Bazley's bounds for two particles on a 3-sphere, with dipolar repulsion

Two spin-½ fermions on the surface of a 3-sphere in ℝ⁴ have H = −½(∇₁² + ∇₂²) + V, with V = 10/r³ along the chord r, for unit radius. E is the lowest level of symmetry ¹S, whose states are functions of r alone.

Bounds are rounded outwards (lower ones down, upper ones up). Gaps come from the printed numbers.

Write the state as f(r) times the free state with orbital momenta 0 and 0. On f, H = K + V, and means ⟨…⟩ have the weight r²(4 − r²)^(1/2) on [0, 2]. Here Krᵏ = ¼k(k + 4) rᵏ − k(k + 1) rᵏ⁻², so Kr² = −6 + 3r² and Kr⁴ = −20r² + 8r⁴. ⟨Krᵏ⟩ = 0 and ⟨r⟩ = μ = (64/15)/π ≈ 1.358122 give ⟨r²⟩ = 2, ⟨r³⟩ = (16/7)μ, ⟨r⁴⟩ = 5, ⟨r⁵⟩ = (128/21)μ, ⟨r⁶⟩ = 14, ⟨r⁷⟩ = (4096/231)μ, ⟨r⁸⟩ = 42, ⟨r⁹⟩ = (163840/3003)μ and ⟨r¹¹⟩ = (524288/3003)μ.

K has eigenfunctions f₀ = 1, f₁ = 1 − (1/2)r² and f₂ = 1 − (4/3)r² + (1/3)r⁴, at 0, 3 and 8, and ⟨f₁²⟩ = ⟨1 − r² + (1/4)r⁴⟩ = 1 − 2 + 5/4 = 1/4 and ⟨f₂²⟩ = ⟨1 − (8/3)r² + (22/9)r⁴ − (8/9)r⁶ + (1/9)r⁸⟩ = 1 − 16/3 + 110/9 − 112/9 + 14/3 = 1/9. If P projects on the first n, Schwarz's inequality gives Bazley's V ≥ P(PV⁻¹P)⁻¹P. K plus this smaller operator is an n × n matrix with all other levels untouched, so its levels are lower bounds. V⁻¹ = r³/10 needs
⟨f₀|r³|f₀⟩ = ⟨r³⟩ = (16/7)μ
⟨f₀|r³|f₁⟩ = ⟨r³ − (1/2)r⁵⟩ = (16/7)μ − (64/21)μ = −(16/21)μ
⟨f₁|r³|f₁⟩ = ⟨r³ − r⁵ + (1/4)r⁷⟩ = (16/7)μ − (128/21)μ + (1024/231)μ = (48/77)μ
⟨f₀|r³|f₂⟩ = ⟨r³ − (4/3)r⁵ + (1/3)r⁷⟩ = (16/7)μ − (512/63)μ + (4096/693)μ = (16/231)μ
⟨f₁|r³|f₂⟩ = ⟨r³ − (11/6)r⁵ + r⁷ − (1/6)r⁹⟩ = (16/7)μ − (704/63)μ + (4096/231)μ − (81920/9009)μ = −(752/3003)μ
⟨f₂|r³|f₂⟩ = ⟨r³ − (8/3)r⁵ + (22/9)r⁷ − (8/9)r⁹ + (1/9)r¹¹⟩ = (16/7)μ − (1024/63)μ + (8192/189)μ − (1310720/27027)μ + (524288/27027)μ = (1072/3861)μ.
Normalized, V⁻¹ ≈ [[0.3104, −0.2070, 0.02822], [−0.2070, 0.3386, −0.2041], [0.02822, −0.2041, 0.3394]], which is inverted before rounding.
n = 1 gives the level 10/((16/7)μ) ≈ 3.221, but f₁ stays at 3, so only E ≥ 3.
For n = 2, inverting and adding K gives [[5.436, 3.322], [3.322, 7.983]], with lowest eigenvalue 6.7095 − √(1.2735² + 3.322²) ≈ 3.152 < 8, so E ≥ 3.151.
For n = 3, inverting and adding K gives [[7.095, 6.242, 3.163], [6.242, 13.122, 5.567], [3.163, 5.567, 14.031]], with lowest eigenvalue 3.167 < 15, so E ≥ 3.167.

Against the weight's r², ⟨r⁻³⟩ diverges, so first-order theory gives no upper bound. Here are the bounds on E, with gaps relative to V's shift of this level, about 3.17.
n | lower | below the final upper bound
1 | 3.000 | 5.5%
2 | 3.151 | 0.72%
4 | 3.1719 | 0.057%
8 | 3.1736877 | 0.00024%
16 | 3.173695258 | 2.2×10⁻⁶%
32 | 3.1736953239 | 1.7×10⁻⁷%
Inner projections and Rayleigh–Ritz on 12 powers of r, odd ones included and the trial ones starting at r (70 ms), give 3.1736953217 ≤ E ≤ 3.1736953293. Altogether 3.1736953239 ≤ E ≤ 3.1736953293.